Cluster expansion of a lattice gas on the centred square lattice: how to share the energy among clusters

The infinite centred square lattice consists of the integer points (x, y), of type A where x + y is even and B where it is odd, with metric R² = x² + y². Each site has an occupation n = 0 or 1, and H = Σ V nᵢnⱼ + Σ W nᵢnⱼnₖ + Σ Y nᵢnⱼnₖnₗ − Σ μ nᵢ, counting each pair once, with couplings labelled by symmetry class. W acts on every image of the right triangle (0,0), (1,0), (0,1) (2 per site). Y acts on every image of the square (0,0), (1,0), (0,1), (1,1) (1 per site).

class | R² | example | pairs per site
1 | 1 | (0,0) to (1,0), A–B | 2
2 | 2 | (0,0) to (1,1), A–A | 1

Bound the ground-state energy per site, E₀, for (V₁, V₂, W, Y, μ) = (5, 5, 2, 1, 32), (6, 1, 3, −1, 28) and (5, −3, 1, 1, 23).

With spatial averages θ = ⟨n⟩, P = ⟨nᵢnⱼ⟩, T = ⟨nᵢnⱼnₖ⟩ and U = ⟨nᵢnⱼnₖnₗ⟩, the energy per site is E = 2V₁P₁ + V₂P₂ + 2WT + YU − (1/2)μθ_A − (1/2)μθ_B. If a cluster's energy ε averages to E over its symmetry images, then E₀ ≥ min ε. Equal shares divide each coefficient by the number of such terms in the cluster. Optimized shares, from a linear program, move weight between terms that are congruent under the lattice's symmetries. Consistent marginals also allow differences of congruent products that are not in H, which average to zero too. Every bound is checked exactly on all states. The clusters need not be nested, and a site's letter also stands for its value.

sites | cluster | terms in θ_A, θ_B, P₁, P₂, T, U | states up to symmetry
4 | a (0,0), b (1,0), c (0,1), d (1,1) | 2, 2, 4, 1, 2, 1 | 9
9 | a (0,−1), b (1,−1), c (2,−1), d (0,0), e (1,0), f (2,0), g (0,1), k (1,1), l (2,1) | 4, 5, 12, 4, 8, 4 | 102
10 | a (−1,−1), b (0,−1), c (−1,0), d (0,0), e (1,0), f (0,1), g (1,1), k (2,1), l (1,2), m (2,2) | 4, 6, 12, 3, 10, 3 | 312
12 | a (0,−1), b (1,−1), c (−1,0), d (0,0), e (1,0), f (2,0), g (−1,1), k (0,1), l (1,1), m (2,1), o (0,2), p (1,2) | 6, 6, 16, 7, 12, 5 | 1104

The 4-site cluster can be checked by hand. The table below lists its states up to symmetry, with their sums of the terms in θ_A, θ_B, P₁, P₂, T, U, and their energies.
For (5, 5, 2, 1, 32), equal shares for (θ_A, θ_B, P₁, P₂, T, U) are (−8, −8, 5/2, 5, 2, 1), which gives ε₁ ≥ −17.
For (6, 1, 3, −1, 28), equal shares are (−7, −7, 3, 1, 3, −1), which gives ε₂ ≥ −14.
For (5, −3, 1, 1, 23), equal shares are (−23/4, −23/4, 5/2, −3, 1, 1), which gives ε₃ ≥ −61/4.

abcd | sums of its terms | 2ε₁ | ε₂ | 4ε₃
0000 | 0, 0, 0, 0, 0, 0 | 0 | 0 | 0
0001 | 1, 0, 0, 0, 0, 0 | −16 | −7 | −23
0010 | 0, 1, 0, 0, 0, 0 | −16 | −7 | −23
0011 | 1, 1, 1, 0, 0, 0 | −27 | −11 | −36
0110 | 0, 2, 0, 0, 0, 0 | −32 | −14 | −46
0111 | 1, 2, 2, 0, 1, 0 | −34 | −12 | −45
1001 | 2, 0, 0, 1, 0, 0 | −22 | −13 | −58
1011 | 2, 1, 2, 1, 0, 0 | −28 | −14 | −61
1111 | 2, 2, 4, 1, 2, 1 | −24 | −10 | −52

For (5, 5, 2, 1, 32), take vacancies only at (0,0), with periods (2,0), (0,2) (4-site √2×√2 cell). Its moments (θ_A, θ_B, P₁, P₂, T, U) are (1/2, 1, 1/2, 0, 1/2, 0), so E₀ ≤ −17. The table gives a lowest state of each cluster under equal shares, and its lower bounds. Gaps, in brackets, are relative to the ordering energy (a uniformly random configuration’s energy minus this one’s), −187/16 + 17 = 85/16. Consistent marginals gain nothing over optimized shares on these clusters. An entry “same” repeats the bound to its left.

sites | lowest state | equal | optimized
4 | 0111 | −17 | same
9 | 101101101 | −262/15 (8.8%) | −17
10 | 1110110111 | −298/15 (54%) | −17
12 | 111011110111 | −397/21 (36%) | −17

So E₀ = −17. On 9 sites equal shares pick 101101101, which, averaged over the cluster's symmetries, gives ⟨e⟩ = 0 but ⟨a⟩ = 1, although these are congruent.

For (6, 1, 3, −1, 28), take vacancies on type A and particles on type B. Its moments are (0, 1, 0, 0, 0, 0), so E₀ ≤ −14. Gaps, in brackets, are relative to the ordering energy, −161/16 + 14 = 63/16. Consistent marginals gain nothing over optimized shares on these clusters.

sites | lowest state | equal | optimized
4 | 0110 | −14 | same
9 | 111101111 | −81/5 (56%) | −14
10 | 1110110111 | −79/5 (46%) | −14
12 | 111001101111 | −108/7 (36%) | −14

So E₀ = −14. On 9 sites equal shares pick 111101111, which gives ⟨be⟩ = 0 but ⟨ab⟩ = 1.

For (5, −3, 1, 1, 23), take vacancies only at (1,0), with periods (2,0), (0,2) (4-site √2×√2 cell). Its moments are (1, 1/2, 1/2, 1, 0, 0), so E₀ ≤ −61/4. Gaps, in brackets, are relative to the ordering energy, −151/16 + 61/4 = 93/16. Consistent marginals gain nothing over optimized shares on these clusters.

sites | lowest state | equal | optimized
4 | 1011 | −61/4 | same
9 | 111101111 | −511/30 (31%) | −61/4
10 | 1011101011 | −61/4 | same
12 | 111101101111 | −101/6 (27%) | −61/4

So E₀ = −61/4.

The linear programs for the two largest clusters took 0.1 s on 10 sites and 0.5 s on 12 sites.